A two-electron InAs quantum dot in a magnetic field

Two electrons move in a continuous plane with ħω₀ = 0.5 meV of parabolic confinement and a perpendicular field of 0.07 T. InAs is modelled by one band with m* = 0.023, dielectric constant 15.2 and |g*| = 15, taking 1 hartree = 27211.4 meV and μ_B = 0.057884 meV/T as exact. Is the ground state a singlet or a triplet?

Bounds on ε, on energies and on the fields at which levels change order are rounded outwards (lower ones down, upper ones up). Percentages come from the printed bounds.

In meV, ½ħω_c = 0.057884 × 0.07/0.023 = 0.17617, ħω = √(0.5² + 0.17617²) = 0.53013, and the effective hartree is 27211.4 × 0.023/15.2² = 2.7089. So the relative motion is p² + r²/4 + λ/r with λ = √(2.7089/0.53013) = 2.2605. If λ/r raises its lowest level of angular momentum m by ε, the energy is 0.53013(2 + m + ε) − 0.17617m, less 15 × 0.057884 × 0.07 = 0.06078 for the triplets of odd m. Only m ≥ 0 can win.

In the free state, Bazley gives ε ≥ min(λ/⟨r⟩, 2), and first order ε ≤ λ⟨r⟩/(2m + 1). The tangent 1/r ≥ 3/2a − r²/2a³ leaves an oscillator.
m | ⟨r⟩ | Bazley | a | tangent | first order
0 | √(π/2) | 1.803 | 1.9 | 1.7846 + 1(√0.3409 − 1), so 1.368 | 2.834
1 | (3/2)√(π/2) | 1.202 | 2.3 | 1.4742 + 2(√0.6284 − 1), so 1.059 | 1.417
2 | (15/8)√(π/2) | 0.961 | 2.6 | 1.3041 + 3(√0.7428 − 1), so 0.889 | 1.063

Now let f be that state times n powers of r. Rayleigh–Ritz gives upper bounds, and the inner projection λ/r ≥ λ|g⟩⟨g|r|g⟩⁻¹⟨g|, on the functions g = (free Hamiltonian − energy)f, gives lower ones.
m | at λ = 0 | simple bounds | n = 8
0 | 1.060 | [2.016, 2.563] | [2.05953, 2.05954]
1 | 1.353 | [1.990, 2.105] | [2.03030, 2.03031]
2 | 1.768 | [2.277, 2.332] | [2.30382, 2.30383]
The tangent at a = 3 puts m = 3 above 2.474 even with the Zeeman term, and rises by about 0.31 for each further m. So the ground state is the m = 1 triplet, with the m = 0 singlet 0.02922 to 0.02924 meV higher. Of the listed m, the simple bounds would leave m = 0 and 1 open.

The first five m have these energies at other fields, where a higher m may lie lower.
B (T) | ħω | λ | m = 0 | m = 1 | m = 2 | m = 3 | m = 4
0 | √(0.25 + 0²) = 0.5000 | 2.328 | [1.963, 1.964] | [2.155, 2.156] | [2.519, 2.520] | [2.941, 2.942] | [3.390, 3.391]
0.0175 | √(0.25 + 0.04404²) = 0.5019 | 2.323 | [1.969, 1.970] | [2.103, 2.104] | [2.440, 2.441] | [2.804, 2.805] | [3.226, 3.227]
0.035 | √(0.25 + 0.08808²) = 0.5077 | 2.310 | [1.987, 1.988] | [2.065, 2.066] | [2.378, 2.379] | [2.689, 2.690] | [3.087, 3.088]
0.105 | √(0.25 + 0.26425²) = 0.56553 | 2.189 | [2.171, 2.172] | [2.042, 2.043] | [2.287, 2.288] | [2.414, 2.415] | [2.751, 2.752]
0.14 | √(0.25 + 0.35234²) = 0.61167 | 2.104 | [2.316, 2.317] | [2.092, 2.093] | [2.319, 2.320] | [2.369, 2.370] | [2.693, 2.694]
0.21 | √(0.25 + 0.5285²) = 0.7275 | 1.930 | [2.673, 2.674] | [2.275, 2.276] | [2.485, 2.486] | [2.405, 2.406] | [2.723, 2.724]

These selected pairs of levels provably change order:
m | n | between (T) | width/upper end | time
0 and 1 | 2 | 0.0560 and 0.0615 | 8.9% | 0.24 s
0 and 1 | 3 | 0.06021 and 0.06022 | 0.017% | 0.24 s
1 and 3 | 8 | 0.29668 and 0.29669 | 0.0034% | 0.25 s